Anticommuting sets for a cluster–Ising model on a graph of five sites and five bonds

Each site has a spin ½ with Pauli matrices X, Y, Z, and a string is a product of these. Enclose the lowest eigenvalue E₀ of
  (a) H = −2X₁Z₂ − Z₁X₂Z₃Z₄Z₅ − 2Z₂X₃ − 3Z₂X₄Z₅ − 3Z₂Z₄X₅ − Z₁Z₂ − Z₂Z₃ − Z₂Z₄ − Z₂Z₅ − 3Z₄Z₅
  (b) H = −3X₁Z₂ − 2Z₁X₂Z₃Z₄Z₅ − 3Z₂X₃ − 3Z₂X₄Z₅ − 3Z₂Z₄X₅ − Z₁Z₂ − Z₂Z₃ − Z₂Z₄ − Z₂Z₅ − 4Z₄Z₅

Bounds are rounded outwards (lower ones down, upper ones up). Percentages come from the rounded numbers as printed.

(a) Giving each term its own lowest eigenvalue, E₀ ≥ −18. These terms anticommute:
  X₁Z₂ with Z₁Z₂
  Z₁X₂Z₃Z₄Z₅ with Z₁Z₂, Z₂Z₃, Z₂Z₄, Z₂Z₅
  Z₂X₃ with Z₂Z₃
  Z₂X₄Z₅ with Z₂Z₄, Z₄Z₅
  Z₂Z₄X₅ with Z₂Z₅, Z₄Z₅
A sum Σ aP of mutually anticommuting strings squares to Σ a², so it is at least −√(Σ a²). Splitting the terms into such groups,
  −2X₁Z₂ − Z₁Z₂ ≥ −√(4 + 1) = −√5
  −2Z₂X₃ − Z₂Z₃ ≥ −√(4 + 1) = −√5
  −Z₂Z₄ − 3Z₂X₄Z₅ ≥ −√(1 + 9) = −√10
  −3Z₂Z₄X₅ − 3Z₄Z₅ ≥ −√(9 + 9) = −3√2
  −Z₂Z₅ − Z₁X₂Z₃Z₄Z₅ ≥ −√(1 + 1) = −√2
and E₀ ≥ −4√2 − 2√5 − √10 ≥ −13.2913.

Putting a = ⟨P⟩ gives Σ⟨P⟩² ≤ 1 on any such set. These inequalities can be added with weights, even where the sets overlap. The weighted sets
  4 × {X₁Z₂, Z₁Z₂}
  4 × {Z₂X₃, Z₂Z₃}
  3 × {Z₂Z₄X₅, Z₂Z₅}
  1 × {Z₂X₄Z₅, Z₂Z₄}
  4 × {Z₂Z₄X₅, Z₄Z₅}
  6 × {Z₂X₄Z₅, Z₄Z₅}
  2 × {Z₁X₂Z₃Z₄Z₅, Z₂Z₄}
add up to 4⟨X₁Z₂⟩² + 2⟨Z₁X₂Z₃Z₄Z₅⟩² + 4⟨Z₂X₃⟩² + 7⟨Z₂X₄Z₅⟩² + 7⟨Z₂Z₄X₅⟩² + 4⟨Z₁Z₂⟩² + 4⟨Z₂Z₃⟩² + 3⟨Z₂Z₄⟩² + 3⟨Z₂Z₅⟩² + 10⟨Z₄Z₅⟩² ≤ 24. By Cauchy–Schwarz, with each squared coupling divided by its coefficient in that sum,
  ⟨H⟩² ≤ 24·(4/4 + 1/2 + 4/4 + 9/7 + 9/7 + 1/4 + 1/4 + 1/3 + 1/3 + 9/10) = 5996/35,
so E₀ ≥ −13.0888.

For an upper bound, start from the state with X₁Z₂ = Z₂X₃ = Z₂Z₄X₅ = Z₂X₄Z₅ = Z₁X₂Z₃Z₄Z₅ = 1. With c = cos θ and s = sin θ, U = exp(iθG/2) has U†PU = cP + i·sPG if P anticommutes with G. Apply U in turn for
  G = Z₂Y₄, c₁ = 15/17, s₁ = 8/17
  G = Z₁Y₂Z₃Z₄, c₂ = 12/13, s₂ = 5/13
  G = Y₄Z₅, c₃ = 24/25, s₃ = 7/25
  G = Y₃, c₄ = 24/25, s₄ = 7/25
Only products of the fixed strings have nonzero means in the starting state, so ⟨X₁Z₂⟩ = 1, ⟨Z₁X₂Z₃Z₄Z₅⟩ = c₂c₃c₄ = 6912/8125, ⟨Z₂X₃⟩ = c₄ = 24/25, ⟨Z₂X₄Z₅⟩ = c₁c₃ − s₁s₂s₃ = 176/221, ⟨Z₂Z₄X₅⟩ = c₁c₂ = 180/221, ⟨Z₁Z₂⟩ = 0, ⟨Z₂Z₃⟩ = s₄ = 7/25, ⟨Z₂Z₄⟩ = s₁s₂c₃ + c₁s₃ = 93/221, ⟨Z₂Z₅⟩ = s₂ = 5/13, ⟨Z₄Z₅⟩ = s₁c₃ + c₁s₂s₃ = 3021/5525. This gives ⟨H⟩ = −2 − 6912/8125 − 2·(24/25) − 3·(176/221) − 3·(180/221) − 7/25 − 93/221 − 5/13 − 3·(3021/5525) ≤ −12.3290.

Hence −13.0888 ≤ E₀ ≤ −12.3290, a gap of 6.2% of the trial energy's depth below the spectrum's mean (at 0). Numerically (uncertified) E₀ ≈ −12.5333, so the lower bound has 73% of the slack. In the numerical ground state the sets have Σ⟨P⟩² ≈ 1.00, 1.00, 0.86, 0.86, 0.93, 0.93, 0.79. Equality in the bound would need, among other things, ⟨Z₁X₂Z₃Z₄Z₅⟩ ≈ 0.92, ⟨Z₂Z₄⟩ ≈ 0.61 and ⟨Z₂Z₅⟩ ≈ 0.61, where that state has 0.76, 0.46 and 0.46.

(b) Term by term, E₀ ≥ −22. Grouping the terms,
  −3X₁Z₂ − Z₁Z₂ ≥ −√(9 + 1) = −√10
  −3Z₂X₃ − Z₂Z₃ ≥ −√(9 + 1) = −√10
  −Z₂Z₄ − 3Z₂X₄Z₅ ≥ −√(1 + 9) = −√10
  −3Z₂Z₄X₅ − 4Z₄Z₅ ≥ −√(9 + 16) = −5
  −Z₂Z₅ − 2Z₁X₂Z₃Z₄Z₅ ≥ −√(1 + 4) = −√5
and E₀ ≥ −5 − √5 − 3√10 ≥ −16.7230.

The weighted sets
  4 × {X₁Z₂, Z₁Z₂}
  4 × {Z₂X₃, Z₂Z₃}
  1 × {Z₂Z₄X₅, Z₂Z₅}
  4 × {Z₂Z₄X₅, Z₄Z₅}
  5 × {Z₂X₄Z₅, Z₄Z₅}
  2 × {Z₁X₂Z₃Z₄Z₅, Z₂Z₄}
  1 × {Z₁X₂Z₃Z₄Z₅, Z₂Z₅}
add up to 4⟨X₁Z₂⟩² + 3⟨Z₁X₂Z₃Z₄Z₅⟩² + 4⟨Z₂X₃⟩² + 5⟨Z₂X₄Z₅⟩² + 5⟨Z₂Z₄X₅⟩² + 4⟨Z₁Z₂⟩² + 4⟨Z₂Z₃⟩² + 2⟨Z₂Z₄⟩² + 2⟨Z₂Z₅⟩² + 9⟨Z₄Z₅⟩² ≤ 21. By Cauchy–Schwarz,
  ⟨H⟩² ≤ 21·(9/4 + 4/3 + 9/4 + 9/5 + 9/5 + 1/4 + 1/4 + 1/2 + 1/2 + 16/9) = 4004/15,
so E₀ ≥ −16.3381.

For an upper bound, start from the state with X₁Z₂ = Z₂X₃ = Z₂Z₄X₅ = Z₂X₄Z₅ = Z₁X₂Z₃Z₄Z₅ = 1. Apply U in turn for
  G = Z₂Y₅, c₁ = 4/5, s₁ = 3/5
  G = Z₁Y₂Z₃Z₅, c₂ = 12/13, s₂ = 5/13
Then ⟨X₁Z₂⟩ = ⟨Z₂X₃⟩ = 1, ⟨Z₁X₂Z₃Z₄Z₅⟩ = c₂ = 12/13, ⟨Z₂X₄Z₅⟩ = c₁c₂ = 48/65, ⟨Z₂Z₄X₅⟩ = c₁ = 4/5, ⟨Z₁Z₂⟩ = ⟨Z₂Z₃⟩ = 0, ⟨Z₂Z₄⟩ = s₂ = 5/13, ⟨Z₂Z₅⟩ = s₁s₂ = 3/13, ⟨Z₄Z₅⟩ = s₁ = 3/5. This gives ⟨H⟩ = −3 − 2·(12/13) − 3 − 3·(48/65) − 3·(4/5) − 5/13 − 3/13 − 4·(3/5) = −1006/65 ≤ −15.4769.

Hence −16.3381 ≤ E₀ ≤ −15.4769, a gap of 5.6% of the trial energy's depth below the spectrum's mean (at 0). Numerically E₀ ≈ −15.8366, so the lower bound has 58% of the slack. In the ground state the sets have Σ⟨P⟩² ≈ 1.00, 1.00, 0.76, 0.96, 0.96, 0.90, 0.90. Equality in the bound would need, among other things, ⟨Z₂Z₄⟩ ≈ 0.64, ⟨Z₂Z₅⟩ ≈ 0.64 and ⟨Z₁Z₂⟩ ≈ 0.32, where that state has 0.41, 0.41 and 0.21.